Two electrons in a harmonic trap with a barrier, in one dimension

Two electrons (ħ = m = 1) move in the continuum on the whole line, in the potential v(x) = 0.5x² + exp(−(x − 0.25)²). They have the softened Coulomb repulsion w(r) = 1/√(r² + 0.0625). E is the lowest singlet, and E′ the lowest triplet.

Bounds, including those on v, orbital energies and Onsager's cost, are rounded outwards (lower ones down, upper ones up). Gaps come from the printed numbers.

Cutting the line at ±5 with Neumann conditions can only lower E, and v ≥ 12.500 outside. With one or two electrons out there, their repulsion dropped and the rest bounded as below, the energy is at least 1.129 + 12.500 = 13.629 or 2 × 12.500 = 25.000. So a lower bound for |x| < 5 holds on the whole line, up to 13.629.

Inside the cuts, orbitals 1 to 4 have energies of at least 1.129, 1.855, 2.774, 3.727. Dropping w gives E ≥ 2 × 1.129 = 2.258.

Onsager: w is positive definite, so the two electrons with countercharges 0.6 and 0.6 at −1 and 0.75 have energy ≥ 0, self-terms included. In place of their repulsion, v gains 0.6w(|x + 1|) + 0.6w(|x − 0.75|), at a cost of ½(2 + 0.6² + 0.6²)w(0) + 0.36w(1.75) ≤ 5.644. The new levels inside the cuts give E ≥ 2 × 2.831 − 5.644 = 0.018, worse than dropping w.

A preliminary trial state gives E ≤ 3.43. Bazley's inequality w ≥ P[P(w + c)⁻¹P]⁻¹P − c holds for any projection P and shift c > 0. If P keeps the orbital products with energy under the cutoff 3.43 + c, all others stay at or above 3.43, and a finite matrix gives the bound. For the orbitals (1,1) alone, ⟨w⟩ ≈ 1.593 would become 1/0.7057 − 0.3 ≈ 1.117 at c = 0.3. The cutoff 3.73 keeps (1,1), (1,2) and (2,2), where 1/(w + 0.3) ≈ [[0.706, −0.075, −0.227], [−0.075, 0.694, 0.099], [−0.227, 0.099, 0.938]]. From unrounded entries and orbital energies, H becomes [[3.505, 0.116, 0.362], [0.116, 4.157, −0.126], [0.362, −0.126, 4.579]], which gives 3.366. The best trial state's main configurations in the first eight orbitals have these uncertified weights.
orbitals | energy | in that matrix's lowest state | in the best trial state
(1,1) | 2 × 1.129 = 2.258 | 0.8762 | 0.7575
(2,2) | 2 × 1.855 = 3.710 | 0.0894 | 0.1159
(1,3) | 1.129 + 2.774 = 3.903 | left out | 0.0769
(1,2) | 1.129 + 1.855 = 2.984 | 0.0344 | 0.0438
(3,3) | 2 × 2.774 = 5.548 | left out | 0.0020
(2,4) | 1.855 + 3.727 = 5.582 | left out | 0.0015
(2,3) | 1.855 + 2.774 = 4.629 | left out | 0.0008
all others | – | under 0.0005 | 0.0016

Rayleigh–Ritz with walls at ±5 gives upper bounds, and gaps are relative to w's effect, 1.17.
c | cutoff | Neumann states | lower | upper | gap | time
0.3 | 3.73 | 3 | 3.36 | 3.63 | 23% | 30 ms
3 | 6.43 | 9 | 3.419 | 3.435 | 1.4% | 20 ms
7 | 10.43 | 28 | 3.4249 | 3.4292 | 0.37% | 30 ms
15 | 18.43 | 86 | 3.42637 | 3.42736 | 0.085% | 40 ms
30 | 33.43 | 215 | 3.42667 | 3.42688 | 0.018% | 70 ms
At the fixed cutoff 18.43, c = 0.75 gives 3.42103, c = 7.5 gives 3.42559, c = 15 gives 3.42637 and c = 16.5 gives only the omitted states' 18.43 − 16.5 = 1.93. Altogether 3.42667 ≤ E ≤ 3.42688.

The same method encloses the other state.
state | bound without w (inside the cuts) | main orbitals and weight | lower | upper | minus E
lowest triplet | 2.984 | (1,2), 98% | 3.595903 | 3.595938 | [0.169023, 0.169268]

Other repulsions give:
w | E | E′ − E
0.1/√(r² + 0.0625) | [2.41394, 2.41396] | [0.63675, 0.63678]
0.25/√(r² + 0.0625) | [2.62931, 2.62938] | [0.51734, 0.51742]
0.5/√(r² + 0.0625) | [2.94305, 2.94321] | [0.35867, 0.35886]
1.5/√(r² + 0.0625) | [3.78825, 3.78840] | [0.08289, 0.08309]